Forces and potentials from energy bounds for ¹Σg⁺, ³Σu⁺ and ¹Σu⁺ in CH₂⁶⁺ (line, R = 1 bohr)

Two electrons move in the continuum around fixed nuclei: H(1), C and H(2) lie on a line in that order, with spacing R, where R = 1. In atomic units Ĥ = h₁ + h₂ + 1/r₁₂, with h = −∇²/2 − 1/r_H(1) − 6/r_C − 1/r_H(2). Energies omit the nuclear repulsion, 2·6/1 + 1/2 = 12.5. The point group is D∞h, of whose rotations about the z axis only multiples of 45° are used to sort the states. In each of the sectors ¹Σg⁺ (totally symmetric), ³Σu⁺ (transforming like z) and ¹Σu⁺, the levels are E₀ ≤ E₁ ≤ …, with each multiplet counted once. What does an enclosure of E₀ prove about the exact state?

Bounds are rounded outwards (lower ones and ρ down, upper ones up), and the factor 2λ + 2c − s is rounded up. Relative widths come from the printed numbers.

Certified lower bounds on the levels of h include −20.002 (1σg), −6.873 (1σu), −6.438 (2σg), −3.840 (3σg), −3.343 (2σu) and −2.177 (3σu). Their sums bound the levels of Ĥ, as the repulsion is positive. Bazley's projection, 1/r₁₂ ≥ (Q r₁₂ Q)⁻¹ with Q spanned by the pairs of 43 orbitals, restores part of it:

sector | some low configurations without repulsion | Bazley's E₀ ≥ | Bazley's E₁ ≥
¹Σg⁺ | (1σg)² −40.004, 1σg 2σg −26.440, 1σg 3σg −23.842 | −36.691 | −25.131
³Σu⁺ | 1σg 1σu −26.875, 1σg 2σu −23.345, 1σg 3σu −22.179 | −25.580 | −22.608
¹Σu⁺ | 1σg 1σu −26.875, 1σg 2σu −23.345, 1σg 3σu −22.179 | −25.463 | −22.558

A normalized ψ of K correlated Gaussians has λ = ⟨Ĥ⟩ and r = (Ĥ − λ)ψ. Even with half its kinetic energy, h is certified to stay above −40. So with T the electrons' kinetic energy and any s > 0, Ĥ + c ≥ (T + s)/2 for c = 80 + s/2. Given ρ ≤ E₁ and μ ≥ ⟨r|(Ĥ + c)⁻¹|r⟩, the weighted Temple inequality bounds λ − E₀ by ε = μ(ρ + c)/(ρ − λ). Where Bazley's bound on E₀ is closer, ε is the distance to that. The part χ of ψ orthogonal to the exact state lies above ρ and has ⟨χ|Ĥ − E₀|χ⟩ ≤ ε, so ‖χ‖² ≤ b = ε/(ρ − λ) and ⟨χ|T|χ⟩ ≤ τ = 2ε + (2λ + 2c − s)b. By hydrogen's inequality ⟨χ|1/r|χ⟩ ≤ ‖χ‖‖∇χ‖, its 1/r₁₂ is at most √(bτ), and its Σ1/r over both electrons twice that. For an operator A ≥ 0, √⟨A⟩ obeys the triangle inequality, so the exact mean lies between the two values (√⟨ψ|A|ψ⟩ ± √⟨χ|A|χ⟩)², once the larger is divided by 1 − b. Each step is rounded outwards, with μ covering the rounding of λ, and each ± has one more unit in its last digit for the rounding of the root before it.

¹Σg⁺ has ρ = −25.131, s = 20 and c = 90. Some smaller bases give:

K | λ | μ | ε | b | τ | √(T in ψ) ± √τ | exact T
16 | −36.4065 | 0.00362 | 0.0209 | 0.00186 | 0.204 | 5.692 ± 0.453 | [27, 38]
32 | −36.40793 | 0.000242 | 0.00140 | 0.000125 | 0.0137 | 5.692 ± 0.119 | [31.0, 33.8]
64 | −36.4080245 | 9.26×10⁻⁶ | 0.0000533 | 4.73×10⁻⁶ | 0.000520 | 5.6921 ± 0.0230 | [32.13, 32.67]

At K = 128 (19 s), λ = −36.40802749 and μ = 1.21×10⁻⁶. Rounding up, ε = 0.00000697, b = 0.00000697/11.27702749 = 6.19×10⁻⁷, τ = 2·0.00000697 + 87.19·6.19×10⁻⁷ = 6.80×10⁻⁵ and √(bτ) = 6.49×10⁻⁶.

A | mean in ψ | its root ± √(bound in χ) | exact mean | relative width
T | 32.400168 | 5.69211 ± 0.00826 | [32.30, 32.50] | 0.62%
1/r₁₂ | 3.438226 | 1.85425 ± 0.00256 | [3.428, 3.448] | 0.58%
Σ1/r_H(1) | 2.002071 | 1.41495 ± 0.00362 | [1.991, 2.013] | 1.1%
Σ1/r_C | 11.373713 | 3.37249 ± 0.00362 | [11.349, 11.399] | 0.44%

³Σu⁺ has ρ = −22.608, s = 20 and c = 90. Some smaller bases give:

K | λ | μ | ε | b | τ | √(T in ψ) ± √τ | exact T
16 | −25.558 | 0.0113 | 0.022 | 0.00746 | 0.857 | 4.654 ± 0.927 | [13, 32]
32 | −25.5624 | 0.00118 | 0.0176 | 0.00596 | 0.685 | 4.654 ± 0.829 | [14, 31]
64 | −25.56294 | 7.51×10⁻⁵ | 0.00172 | 0.000583 | 0.0670 | 4.654 ± 0.260 | [19.3, 24.2]

At K = 128 (17 s), λ = −25.562971 and μ = 1.15×10⁻⁵. Rounding up, ε = 0.000263, b = 0.000263/2.954971 = 8.91×10⁻⁵, τ = 2·0.000263 + 108.88·8.91×10⁻⁵ = 0.0103 and √(bτ) = 0.000958.

A | mean in ψ | its root ± √(bound in χ) | exact mean | relative width
T | 21.6640 | 4.654 ± 0.103 | [20.7, 22.7] | 9.2%
1/r₁₂ | 1.25324 | 1.1195 ± 0.0311 | [1.18, 1.33] | 12%
Σ1/r_H(1) | 2.24361 | 1.4979 ± 0.0439 | [2.11, 2.38] | 12%
Σ1/r_C | 7.33216 | 2.7078 ± 0.0439 | [7.09, 7.58] | 6.7%

¹Σu⁺ has ρ = −22.558, s = 20 and c = 90. Some smaller bases give:

K | λ | μ | ε | b | τ | √(T in ψ) ± √τ | exact T
16 | −25.415 | 0.0138 | 0.048 | 0.0169 | 1.95 | 4.65 ± 1.41 | [10, 38]
32 | −25.4211 | 0.00133 | 0.0314 | 0.0110 | 1.27 | 4.65 ± 1.14 | [12, 34]
64 | −25.42161 | 8.62×10⁻⁵ | 0.00204 | 0.000713 | 0.0820 | 4.652 ± 0.288 | [19.0, 24.5]

At K = 128 (18 s), λ = −25.421647 and μ = 1.23×10⁻⁵. Rounding up, ε = 0.000290, b = 0.000290/2.863647 = 0.000102, τ = 2·0.000290 + 109.16·0.000102 = 0.0118 and √(bτ) = 0.00110.

A | mean in ψ | its root ± √(bound in χ) | exact mean | relative width
T | 21.6417 | 4.652 ± 0.110 | [20.6, 22.7] | 9.7%
1/r₁₂ | 1.33933 | 1.1573 ± 0.0333 | [1.26, 1.42] | 12%
Σ1/r_H(1) | 2.24420 | 1.4981 ± 0.0471 | [2.10, 2.39] | 13%
Σ1/r_C | 7.31905 | 2.7054 ± 0.0471 | [7.06, 7.58] | 7.1%

The total energy E is E₀ ∈ [λ − ε, λ] plus the centres' own 12.5. The virial theorem gives the force on a uniform stretch, −R dE/dR = E + ⟨T⟩:

state | E | E + ⟨T⟩ | dE/dR | the frame tends to
¹Σg⁺ | [−23.9081, −23.9080] | [8.3919, 8.5920] | [−8.60, −8.39] | expand
³Σu⁺ | [−13.0633, −13.0629] | [7.6367, 9.6371] | [−9.7, −7.6] | expand
¹Σu⁺ | [−12.9220, −12.9216] | [7.6780, 9.7784] | [−9.8, −7.6] | expand

The exact means are ordered (with overlapping ones in braces) as follows.
T: {¹Σu⁺, ³Σu⁺} < ¹Σg⁺
1/r₁₂: {³Σu⁺, ¹Σu⁺} < ¹Σg⁺
Σ1/r_H(1): ¹Σg⁺ < {¹Σu⁺, ³Σu⁺}
Σ1/r_C: {¹Σu⁺, ³Σu⁺} < ¹Σg⁺